Finite-size gap criteria for a qubit chain with a matrix-product ground state

On an infinite chain with the states |0⟩, |1⟩, Ω has amplitudes ⋯A(s₁)A(s₂)⋯, where
A(0) = [[0,0], [3,1]]
A(1) = [[1,2], [0,0]]
In H = Σhᵢ, each h projects 3 adjacent sites on the kernel of their density matrix in Ω. Bound the bulk gap Δ.

All bounds are rounded outwards (lower ones down, upper ones up). The percentage after “at least” comes from the printed bounds, and is rounded down.

The entries of A(s₁)A(s₂)A(s₃) give the 3-site states that occur in Ω:
(1,1): 6|100⟩ + 6|101⟩ + 6|110⟩ + |111⟩
(1,2): 2|100⟩ + 12|101⟩ + 2|110⟩ + 2|111⟩
(2,1): 3|000⟩ + 3|001⟩ + 18|010⟩ + 3|011⟩
(2,2): |000⟩ + 6|001⟩ + 6|010⟩ + 6|011⟩
They span 4 of 8 dimensions. Products of length 2 span all 2×2 matrices and 3 sites have exactly 4 zero-energy states. So on any longer stretch those differ only by their end indices, and Ω is the infinite chain's only one. The range of h is the orthogonal complement, spanned by these orthogonal vectors (squared norms in brackets):
φ₁ = 6|000⟩ − |010⟩ (37)
φ₂ = |001⟩ − |011⟩ (2)
φ₃ = |100⟩ − |110⟩ (2)
φ₄ = |101⟩ − 6|111⟩ (37)

H² is H plus anticommutators, and only those of overlapping terms can be negative. Projectors obey {h₁,h₂} ≥ −c(h₁ + h₂), where c² is the largest eigenvalue x < 1 of h₁h₂. Its distinct blocks with such an x above 0, with the inner products of the unnormalized vectors:
φ₁|0⟩, φ₂|0⟩ against |0⟩φ₁, |0⟩φ₃: [[36,−1], [−1,1]]; (5476x − 1225)(x − 1) = 0; x = 1225/5476
So c ≤ 35/74, and likewise 0 at distance 2: H² ≥ (1 − 2Σc)H gives Δ ≥ 2/37.

Finite-size criteria. Let εₘ be the least nonzero level of m consecutive terms. Here ε₉ ≥ 0.1003, so for weights wⱼ the translates of (Σwⱼhⱼ)² sum to at least ε₉(Σwⱼ)²H/9, by Cauchy–Schwarz. That sum counts the products of terms n apart with weight qₙ = Σwⱼwⱼ₊ₙ. Compared with q₂H², it lacks only products of commuting terms, which are ≥ 0, and h² = h and {h,h′} ≤ h² + h′² bound its excess.
Knabe's flat weights: w = (1, 1, 1, 1, 1, 1, 1, 1, 1), q = (9, 8, 7, 6, 5, 4, 3, 2, 1), so 7H² + 4H ≥ (9²/9)·0.1003H, which is empty unless ε₉ > 4/9.
Gosset and Mozgunov's j(m + 1 − j): w = (9, 16, 21, 24, 25, 24, 21, 16, 9), q = (3333, 3168, 2772, 2240, 1659, 1104, 634, 288, 81), so 2772H² + 1353H ≥ (165²/9)·0.1003H, which is empty unless ε₉ > 123/275.

The transfer map E(X) = ΣA(s)XA(s)ᵀ is [[1,2,2,4], [0,0,0,0], [0,0,0,0], [9,3,3,1]] on X₁₁,X₁₂,X₂₁,X₂₂. From (x + 5)x²(x − 7) = 0 its top eigenvalue is λ = 7, with left eigenvector L = [[21,12], [12,14]] and right R = diag(2, 3). The next in modulus is −5, so the correlation length is 2.97.

Upper bound. Superpose, with phases zˣ = e^(ikx), the states in which site x has B in place of A, where B(0) = 3e₂₁ + e₂₂, B(1) = 0 in matrix units eᵢⱼ. A term of H feels only the copies with B under it, and each φ contributes:
φ | N = ⟨φ|BAA + zABA + z²AAB⟩ | tr(N†LNR)/‖φ‖²
φ₁ | 18ze₂₁ + 6ze₂₂ | 10584/37
φ₂ | 3ze₂₁ + 6ze₂₂ | 882
φ₃ | 6ze₁₁ + 2ze₁₂ | 882
φ₄ | 6ze₁₁ + 12ze₁₂ | 10584/37
The sum 86436/37, over λ³tr(LR) = 28812, is the energy per site: 3/37 at k = π. Less their component 1/2 along Ω, copies 0,1,2,3 sites apart overlap by 1/4, −5/28, 25/196, −125/1372, and the Fourier sum of all overlaps is the squared norm per site, 3/2. So Δ ≤ 2/37. The single mode Σₓe^(ikx)(Oₓ − ⟨O⟩)Ω with O = |0⟩⟨0| and k = π gives 2/37. Optimizing B on 1, 2, 3, 4, 5, 6 sites (4, 8, 16, 32, 64, 128 parameters, 0.06 s) gives Δ ≤ 2/37, 2/37, 2/37, 2/37, 2/37, 2/37 at k = π.

The lower bounds from each length follow, but no length makes a finite-size criterion positive. A semidefinite program also finds a γ for which H² − γH splits into positive m-term pieces and positive distant products, so Δ ≥ γ.
m | largest matrix | εₘ ≥ | unknowns in the program | γ | seconds
3 | 8 | 0.3311 | 24 | 0.0540540 | 0.02
4 | 16 | 0.2347 | – | not run | <0.01
5 | 32 | 0.1807 | – | not run | <0.01
6 | 64 | 0.1477 | – | not run | 0.01
7 | 128 | 0.1260 | – | not run | 0.03
8 | 256 | 0.1111 | – | not run | 0.1
9 | 512 | 0.1003 | – | not run | 0.7

So Δ = 2/37 exactly. The level ε₉ exceeds Δ by at least 85%.

Multiplying A(0) by t and rebuilding h gives these brackets, from γ on 3 terms and B on 5 sites:
t | correlation length | Δ
1/3 | 1.80 | 0.0759 to 0.106
1/2 | 2.38 | 0.0567 to 0.0678
1 | 2.97 | 0.0540 to 0.0541
2 | 2.38 | 0.0567 to 0.0678
3 | 1.80 | 0.0759 to 0.106